Onsager's bound for 59 line charges in a round harmonic trap

59 classical line charges (or point vortices) move in a plane: 3 of kind A (charge q = 3, stiffness s = 1), 50 of kind B (charge q = 1, stiffness s = 4) and 6 of kind C (charge q = 1, stiffness s = 6). A pair at distance r has the energy −qq′ ln r, and the trap gives each particle qsρ²/2, where ρ is its distance from the centre. Enclose the lowest energy E₀.

Bounds are rounded outwards (lower ones down, upper ones up). Percentage gaps come from the printed bounds.

Onsager's idea is to smear each charge over a disc of radius a. By Newton's theorem that can only lower the repulsions, and it adds the self-energy q²(1/8 − ½ ln a). The result is a charged fluid, whose energy is convex in its density, so it can't lie below the fluid's equilibrium.

The fluid. A layer that encloses the charge y balances at ρ² = y/s, and adds (y/2)(1 − ln(y/s)) per unit charge, whose integral is y²(3/8 − ¼ ln(y/s)). Stiffer kinds lie inside, with empty gaps between them.
kind | y | ρ | energy
C | 0 to 6 | 0 to 1 | 13.50
B | 6 to 56 | 1.225 to 3.742 | −902.87
A | 56 to 65 | 7.483 to 8.062 | −844.95
The total is −1734.32.

Smearing also raises a particle's trap energy by (1/4)qsa². The two costs are least at a² = q/s, when the disc has the fluid's density, and then total q²(3/8 − ½ ln a). The table uses the unrounded a.
kind | a | cost each | cost in all
A | 1.7321 | 0.90312 | 2.71
B | 0.5 | 0.72157 | 36.08
C | 0.4082 | 0.82294 | 4.94
Subtracting 43.73 gives E₀ ≥ −1778.1.

The best of 300 numerical descents gives −1778.1 ≤ E₀ ≤ −1762.1. Its particles lie at these ρ:
kind | fluid | crystal | 2a | median distance to the nearest particle of any kind
A | 7.48–8.06 | 3 at 7.67 | 3.46 | 4.43
B | 1.22–3.74 | 11 at 1.60–1.71, 17 at 2.41–2.58, 22 at 3.24–3.38 | 1.00 | 0.87
C | 0.00–1.00 | 1 at 0.001, 5 at 0.71 | 0.82 | 0.71

Overlapping discs account for 0.2% of the gap (uncertified, from unrounded values): 90 BB pairs within 1.00, the closest at 0.85 (0.2%) and 5 CC pairs within 0.82, the closest at 0.70 (under 0.1%). The rest is the smeared crystal's energy above the fluid's. Relative to Σq² = 83, the gap is 19%. Other shapes, each at its best size, do no better:
smearing | lower bound | gap
hollow rings | −1782.1 | 24%
Gaussian clouds | −1779.7 | 21%
discs of one radius, 0.582 | −1788.0 | 31%